Partition function of an Ising spin glass on a 3×3 grid with both diagonals

Spins σ = ±1 on sites a to i have H = −ΣJσσ′ over 20 bonds.
J = 1: bc, bd, bf, ce, dg, ef, eh, fh, gh
J = −1: ab, ad, ei, fi, hi
J = 2: ae, de, dh, eg
J = −2: be, cf
Bound ln Z at kT = 3.

Bounds are rounded outwards (lower ones down, upper ones up), and the gaps between them come from the printed numbers.

As a trial state, keep only the tree ae, be, cf, de, dh, eg, fh, hi. Correlations multiply along it, with t₁ = tanh(1/3) = 0.3215 and t₂ = tanh(2/3) = 0.5828, so the other bonds' J⟨σσ⟩ are: ab via e, t₂²; ad via e, −t₂²; bc via edhf, t₁t₂⁴; bd via e, −t₂²; bf via edh, −t₁t₂³; ce via fhd, −t₁t₂³; dg via e, t₂²; ef via dh, t₁t₂²; eh via d, t₂²; ei via dh, t₁t₂²; fi via h, t₁²; gh via ed, t₂³. Gibbs–Bogoliubov adds (t₁² + t₂² + 2t₁t₂² + t₂³ − 2t₁t₂³ + t₁t₂⁴)/T to 9 ln 2 + 6 ln cosh(2/3) + 2 ln cosh(1/3), so ln Z ≥ 7.848. Retuning the tree's correlations gives 8.081, with hi moving most, to −0.66.

If a random tree contains each bond with probability ρ, then H is the mean of tree models with couplings J/ρ, and convexity bounds ln Z from above. With the three trees
ad, ae, bf, ce, ef, eg, eh, ei
ab, bd, cf, de, dh, fh, gh, hi
ae, bc, be, cf, dg, dh, eg, fi
equally likely, ln Z ≤ 9 ln 2 + (22/3) ln cosh(1) + (2/3) ln cosh(2) ≤ 10.303. Weighting all spanning trees by Π|J| makes ρ = |J| times the effective resistance: it runs from about 0.24 on eh to about 0.62 on cf. The unrounded values give 10.308.

Any n sites can hold Σρ ≤ n − 1, and within that limit the best ρ evens out |J|/ρ. Taking the densest part each time, and then contracting it, gives the bonds among a, b, c, d, e, f, g, h, with Σ|J| = 23 for seven tree bonds; then ei, fi, hi, with Σ|J| = 3 for one tree bond. So ln Z ≤ 9 ln 2 + 7 ln cosh(23/21) + ln cosh(1) ≤ 10.230, whatever the signs.

Splitting Z by the relative signs of some spins merges them into one, which feels the sum of their fields. Each line bounds one branch's ln Z with its own best ρ, after any constant ΣJσσ′/T among the merged spins.
b = e: field a + 2c + 3d + 2f + 2g + h − i; −2/3 + 8 ln 2 + 5 ln cosh(17/15) + ln cosh(1) + ln cosh(2/3) ≤ 8.214
b = −e: field −3a − d − 2g − h + i; 2/3 + 8 ln 2 + 4 ln cosh(1) + 3 ln cosh(2/3) ≤ 8.570
b = e = d: field 2c + 2f + 3g + 3h − i; 1/3 + 7 ln 2 + 4 ln cosh(7/6) + ln cosh(1) ≤ 7.8835
b = e = −d: field 2a + 2c + 2f + g − h − i; −5/3 + 7 ln 2 + 2 ln cosh(1) + 2 ln cosh(5/6) + 2 ln cosh(2/3) ≤ 5.0943
b = −e = d: field −4a − g + h + i; 1/3 + 7 ln 2 + ln cosh(4/3) + ln cosh(2/3) + 4 ln cosh(7/12) ≤ 6.7454
b = −e = −d: field −2a − 3g − 3h + i; 1 + 7 ln 2 + 2 ln cosh(7/6) + 4 ln cosh(2/3) ≤ 7.8142
b = e = d = f: field 3g + 4h − 2i; 1 + 6 ln 2 + 2 ln cosh(4/3) + ln cosh(1) ≤ 7.0074
b = e = d = −f: field 4c + 3g + 2h; −1/3 + 6 ln 2 + ln cosh(4/3) + 2 ln cosh(1) + ln cosh(1/3) ≤ 5.4551
b = e = −d = f: field 2a + g − 2i; −1 + 6 ln 2 + 2 ln cosh(2/3) + 2 ln cosh(1/2) ≤ 3.8141
b = e = −d = −f: field 2a + 4c + g − 2h; −7/3 + 6 ln 2 + ln cosh(4/3) + 3 ln cosh(2/3) + ln cosh(1/3) ≤ 3.2100
b = −e = d = f: field −4a − 2c − g + 2h; 1/3 + 6 ln 2 + ln cosh(4/3) + 3 ln cosh(2/3) + ln cosh(1/3) ≤ 5.8766
b = −e = d = −f: field −4a + 2c − g + 2i; 1/3 + 6 ln 2 + ln cosh(4/3) + 2 ln cosh(2/3) + 2 ln cosh(1/2) ≤ 5.8548
b = −e = −d = f: field −2a − 2c − 3g − 2h; 1 + 6 ln 2 + 2 ln cosh(1) + 2 ln cosh(2/3) + ln cosh(1/3) ≤ 6.4960
b = −e = −d = −f: field −2a + 2c − 3g − 4h + 2i; 1 + 6 ln 2 + 2 ln cosh(4/3) + ln cosh(1) + 2 ln cosh(2/3) ≤ 7.4224
The table sums Z over these branches and those of further splits, giving each its own retuned tree for the lower bound. The spins are picked greedily for the upper bound, in an untimed search. Gaps are relative to ln Z − 9 ln 2, which by enumeration is 2.112.
spins merged | ln Z ≥ | ln Z ≤ | gap | time
be | 8.218 | 9.101 | 42% | 0.08 s
bed | 8.278 | 8.723 | 21% | 0.1 s
bedf | 8.338 | 8.401 | 3.0% | 0.2 s
bedfh | 8.350 | 8.351 | 0.047% | 0.03 s

Of 16 rings of 3 bonds, ade, bce, bcf, bde, bef and cef are frustrated; of 29 rings of 4 bonds, 12 are frustrated. Enumeration gives the levels −18 (×2), −14 (×14), −12 (×6), −10 (×16), … and ln Z = 8.350. Bethe's choice ρ = 1 gives 8.247, which the bounds already show to be too low. At other temperatures, without branching, ln Z is bounded as follows.
T | tree ≥ | exact | reweighted ≤
12 | 6.33 | 6.37 | 6.53
6 | 6.63 | 6.78 | 7.36
3/2 | 13.04 | 13.17 | 18.14
3/4 | 24.71 | 24.73 | 35.37